Temple and Schur bounds for Cu₄ as an open chain of 4

All 4 sites are Cu²⁺ (s = 1/2). H = Σ J Sᵢ·Sⱼ over 3 bonds (model values, cm⁻¹):
J = 100 on 1–2, 2–3
J = 90 on 3–4
Bound E(S), the lowest energy of total spin S, and find the ground state's spin.

Bounds are rounded outwards (lower ones down, upper ones up), and the squared elements w and the terms of Schur's sum are rounded up. Errors and differences come from the printed numbers.

With S(…) summing spins, H is H₀ = 100 S(1,3)·S₂ plus V = 90 S₃·S₄. If S(1,3) and S(1,2,3) have spins a and b, H₀ has Kambe's levels ε = −50 a(a+1) + 50 b(b+1) − 37.5. Also 90 S₃·S₄ ≥ −90×(1/2)×(1/2 + 1) = −67.5.

By Weyl, a sector's nth level is at least its nth ε − 67.5; ρ is this bound for n = 2. Its first Kambe state has ⟨H⟩ = η ≥ E, where each bond of V adds J × projection factors × the dot product of the groups it joins. V's squared elements w to other states follow from 6j symbols, and only nonzero ones are listed. Temple gives E ≥ η − Σw/(ρ − η) if η < ρ. The Schur complement gives E ≥ L if L < ρ and Σ w/(ε − 67.5 − L) ≤ η − L.

S = 1, 3 multiplets: (a, b) = (1, 1/2) at ε = −100, (0, 1/2) at 0, (1, 3/2) at 50.
  η = −100 + 90×(2/3)×(1/4) = −85, and ρ = −67.5.
  To (0, 1/2) at 0: w = 90²×1/48 = 168.75
  To (1, 3/2) at 50: w = 90²×1/18 = 450
  Temple: E ≥ −85 − 618.75/17.5 ≥ −120.36.
  Schur: L = −96.52 works, as 168.75/29.02 + 450/79.02 ≤ 5.815 + 5.695 = 11.51 ≤ 11.52.

S = 0, 2 multiplets: (a, b) = (1, 1/2) at ε = −100, (0, 1/2) at 0.
  η = −100 + 90×(2/3)×(−3/4) = −145, and ρ = −67.5.
  To (0, 1/2) at 0: w = 90²×3/16 < 1519
  Temple: E ≥ −145 − 1519/77.5 ≥ −164.60.
  Schur: L = −161.21 works, as 1519/93.71 ≤ 16.21 ≤ 16.21.

Diagonalization certifies −94.260 ≤ E(1) ≤ −94.259. Errors from that upper end, relative to η − E ≈ −85 + 94.259 = 9.259, with Schur and Ritz keeping the lowest Kambe states exactly:
  Weyl: ≥ −167.5 (791%)
  Temple: ≥ −120.36 (282%)
  1 state: ≥ −96.52 (24%), ≤ −85 (100%)
  2 states: ≥ −97.13 (31%), ≤ −86.94 (79%)
Schur's bound holds at every size, but need not rise with it.

For other spins Weyl gives E(2) ≥ −17.5 from (1, 3/2). So S = 0 is lowest, by between −94.26 + 145 = 50.74 and −94.259 + 161.21 = 66.951 cm⁻¹.